Sum-rule bounds on the polarizability of cyanogen iodide

Cyanogen iodide, ICN, is linear, in the order I–C–N along z. It has I–C = 2.01 Å and C–N = 1.16 Å. Ĥ is the Coulomb Hamiltonian of 10 electrons (28 more are frozen) in 10 orbitals: 9σ² 3π⁴ 4π⁴ of Hartree–Fock (RHF) in def2-TZVPD (whose core potential replaces a further 28 electrons, not counted in the labels), and the 5 virtual combinations spanning their coupled response to an electric field along z. Its rounded integrals define a finite-basis problem, not the continuum one. Energies are in Eh, with totals counted from E(RHF) = −388.982 Eh. The Fock levels are 9σ −0.563, 3π −0.521, 4π −0.414, v₁ 0.141, v₂ 0.149 and v₃ 0.302. Percentages are uncertified weights of vectors in excitations i → a of the RHF determinant (only the largest are listed).

ψ is the lowest of 5068 ¹A₁ states (in C₂v). An excited state n, at ω above it, has strength s = |⟨n|Z|ψ⟩|², where Z sums the electrons' coordinates. Bound α_zz = 2Σs/ω in atomic units, from the sums m_k = Σsωᵏ, which are expectation values in ψ, and a sharp floor under ω. Bounds are rounded outwards. Widths are taken from the printed bounds; other table entries, intermediate steps and diagnostics use unrounded values.

Z takes ψ into 5067 excited ¹A₁ states, as 61% 4π → v₁, 24% 9σ → v₂ and 6.6% 3π → v₃. The lowest (90% 4π → v₁) has ω ≥ Δ = 0.311. Both ψ and Δ come from an untimed diagonalization, and are then verified. The sums are m₀ = 12.2987, m₁ = 5.55105, m₂ = 2.65531 and m₃ = 1.42447. Putting every ω at Δ gives Unsöld's α_zz ≤ 2m₀/Δ = 24.597/0.311 ≈ 79.1. The mean is a₁ = m₁/m₀ = 0.45135, so by convexity α_zz ≥ 24.597/0.45135 ≈ 54.4. With the variance b₁² = m₂/m₀ − a₁² ≈ 0.01218, the worst case is a 2×2 matrix with elements a₁, b₁ and a* that has one level at Δ. That needs a* = 0.311 + 0.01218/(0.45135 − 0.311) ≈ 0.3978, so α_zz ≤ 24.597/(0.45135 − 0.01218/0.3978) ≈ 58.5. From m₃ the true element is a₂ ≈ 1.057, and 24.597/(0.45135 − 0.01218/1.057) ≈ 55.92 is a lower bound again. In general the sums through m_2k fix k Lanczos steps, and α_zz = 2m₀/(a₁ − b₁²/(a₂ − b₂²/…)). As the derivatives of 1/ω alternate in sign, this is too low when cut off after a_k (Gauss), and too high when closed by the a* that puts a pole at Δ (Radau):
k | a_k | b_k | a* | α_zz ≥ | ≤ | width/middle
1 | 0.4514 | 0.1104 | 0.3978 | 54.4 | 58.5 | 7.3%
2 | 1.057 | 0.4077 | 0.5632 | 55.92 | 56.50 | 1.0%
3 | 1.289 | 0.6951 | 0.9769 | 56.12 | 56.29 | 0.30%
4 | 1.813 | 0.7964 | 1.070 | 56.193 | 56.241 | 0.085%
5 | 2.288 | 1.066 | 1.244 | 56.208 | 56.225 | 0.030%

The 5 steps take 87 ms. At k = 2, Gauss puts the rounded strengths 11.93 at 0.432 and 0.37 at 1.076, and Radau 1.80 at 0.311, 10.34 at 0.463 and 0.16 at 1.298. The uncertified spectrum's main lines are 4.30 at 0.383 (82% 4π → v₁), 7.14 at 0.457 (75% 9σ → v₂) and 0.418 at 0.648 (84% 3π → v₃). Radau's pole at Δ gives 20% of its bound, but that level is dark. The upper side has 49% of the unrounded slack. The oscillator strengths sum to 2m₁ = 11.1, against 10 active electrons, and Kirkwood's continuum formula 4m₀²/10 = 60.50 is no lower bound here: it exceeds the upper one.

For comparison, coupled Hartree–Fock with all explicit electrons and all of def2-TZVPD gives α_zz = 65.5 (uncertified). At a frequency ν < 0.311, 2/ω becomes 1/(ω − ν) + 1/(ω + ν). At k = 5, the ν² coefficient of α_zz lies in [308.6, 310.6], and α_zz(ν) in:
ν | k = 1 | k = 2 | k = 5
0.093 | [56.9, 62.4] | [58.61, 59.52] | [59.016, 59.056]
0.19 | [66.2, 80.5] | [69.2, 72.5] | [70.26, 70.56]
0.28 | [88.5, 198.3] | [96.0, 131.8] | [100.5, 107.9]